Magnetization steps of spins 3/2 on a triangulated polyhedron with 9 vertices

All 9 sites have spin s = 3/2. H = Σ J Sᵢ·Sⱼ over 21 bonds:
J = 1 on the path 1–2–…–9, 1–3, 1–9, 2–5, 2–8, 2–9, 3–5, 3–6, 3–9, 4–6, 5–8, 6–8, 6–9, 7–9
Bound the lowest energy E(S) of each total spin. With M the total Sᶻ, which M are provably the ground state's in H − hM?

Bounds on E(S) are rounded outwards (lower ones down, upper ones up), and the largest ε is rounded up. Gaps, steps and percentages come from the printed numbers.

The polarized state has E(27/2) = 21×2.25 = 47.25. A magnon Σ uᵢS⁻ᵢ lowers this by ε if εuᵢ = Σⱼ J sⱼ(uᵢ − uⱼ). Here Σⱼ J sⱼ is 4.5 on {1,4,7}, 7.5 on {2,5,8} and 9 on {3,6,9}, which leads to ε(ε − 6)(ε − 9)³(ε² − 15ε + 81/2)² = 0. The largest ε is the top root of ε² − 15ε + 81/2, just under 11.4687 (2-fold). With each spin split into 2s spins 1/2, magnons are bosons whose hard cores and SᶻSᶻ repulsion (J > 0) only raise the energy, so E(27/2 − k) ≥ 47.25 − 11.4687k, and ε is the saturation field.

For S = 9/2, split H − 3M into solvable pieces, whose minima add up to a lower bound. S(A) sums the spins on the sites A. M′ is a piece's own M:
  0.5 S(2,5,8)² − 1.5M′ is least at spin 1/2: 0.5×0.75 − 1.5×(1/2) = −0.375
  0.5 S(1,2,3,9)² − 1.5M′ is least at spin 1: 0.5×2 − 1.5×1 = −0.5; likewise S(3,4,5,6)² and S(6,7,8,9)²
The pieces' fields total 1.5 on 1, 4, 7; 2×1.5 = 3 on 2, 3, 5, 6, 8, 9. The field missing on single spins costs at most 3×1.5×(3/2) = 6.75. Subtract the squares' s(s+1) terms, 28.125. The sum is −0.375 − 3×0.5 − 6.75 − 28.125 = −36.75, so at M = S, E(S) ≥ −36.75 + 3S.

A moment bound minimizes ⟨H⟩ requiring only ⟨O†O⟩ ≥ 0 for spin polynomials O of a given degree (at degree 3, scalars and vectors on connected sites), and that S² acts as S(S+1) in the moments used. From degree 2 it also uses two facts about a sector's lowest state: ⟨[H, Sᵢ·Sⱼ×Sₖ]⟩ = 0, and ⟨[O, [H, O]]⟩ ≥ 0 for O = Σ c Sᵢ·Sⱼ. At S = 9/2 the sizes are 9 (<0.1 s), 138 (0.1 s) and 1175 (3 s) moments. Certified bounds on E(S), with the pieces retuned for each S:
S | multiplets | magnons ≥ | pieces ≥ | degree 1 ≥ | degree 2 ≥ | degree 3 ≥ | trial ≤
25/2 | 8 | 35.781 | 35.250 | 23.192 | 35.723 | 35.781 | 35.782
23/2 | 36 | 24.312 | 24.250 | 13.465 | 25.226 | 25.336 | 25.346
21/2 | 120 | 12.843 | 14.250 | 4.764 | 15.756 | 15.915 | 15.933
19/2 | 321 | 1.375 | 5.750 | −2.911 | 7.312 | 7.516 | 7.558
17/2 | 720 | −10.094 | −2.250 | −9.563 | −0.112 | 0.137 | 0.196
15/2 | 1392 | −21.563 | −8.750 | −15.194 | −6.522 | −6.232 | −6.164
13/2 | 2352 | −33.031 | −14.750 | −19.805 | −11.925 | −11.602 | −11.503
11/2 | 3501 | −44.500 | −19.250 | −23.399 | −16.327 | −15.982 | −15.843
9/2 | 4600 | −55.969 | −23.250 | −25.980 | −19.712 | −19.366 | −19.230
7/2 | 5300 | −67.437 | −25.750 | −27.551 | −21.987 | −21.627 | −21.345
5/2 | 5256 | −78.906 | −27.750 | −28.123 | −23.330 | −22.912 | −22.562
3/2 | 4269 | −90.375 | −27.750 | −28.126 | −23.943 | −23.446 | −23.040
1/2 | 2400 | −101.844 | −27.750 | −28.126 | −24.036 | −23.519 | −23.143

Relative to the spectrum's width, about 47.25 + 23.143 = 70.393, the worst gaps to the trial energies are 112% for magnons (at S = 1/2), 7.4% for pieces (at S = 5/2), 18% for degree 1 (at S = 25/2), 1.3% for degree 2 (at S = 3/2) and 0.58% for degree 3 (at S = 3/2).

M = S is lowest wherever its trial energy − hS is below the lower bound − hS′ of every other spin S′. That proves these steps below saturation:
  M = 5/2 between h = −22.562 + 23.446 = 0.884 and −21.627 + 22.562 = 0.935
  M = 7/2 between h = −21.345 + 22.912 = 1.567 and −19.366 + 21.345 = 1.979
  M = 9/2 between h = −19.23 + 21.627 = 2.397 and −15.982 + 19.23 = 3.248
  M = 11/2 between h = −15.843 + 19.366 = 3.523 and −11.602 + 15.843 = 4.241
  M = 13/2 between h = −11.503 + 15.982 = 4.479 and −6.232 + 11.503 = 5.271
  M = 15/2 between h = −6.164 + 11.602 = 5.438 and 0.137 + 6.164 = 6.301
  M = 17/2 between h = 0.196 + 6.232 = 6.428 and 7.516 − 0.196 = 7.32
  M = 19/2 between h = 7.558 − 0.137 = 7.421 and 15.915 − 7.558 = 8.357
  M = 21/2 between h = 15.933 − 7.516 = 8.417 and 25.336 − 15.933 = 9.403
  M = 23/2 between h = 25.346 − 15.915 = 9.431 and 35.781 − 25.346 = 10.435
  M = 25/2 between h = 35.782 − 25.336 = 10.446 and 47.25 − 35.782 = 11.468
The widest of these, at 25/27 of the full M, spans 8.9% of the saturation field. The table leaves M = 1/2 and 3/2 undecided.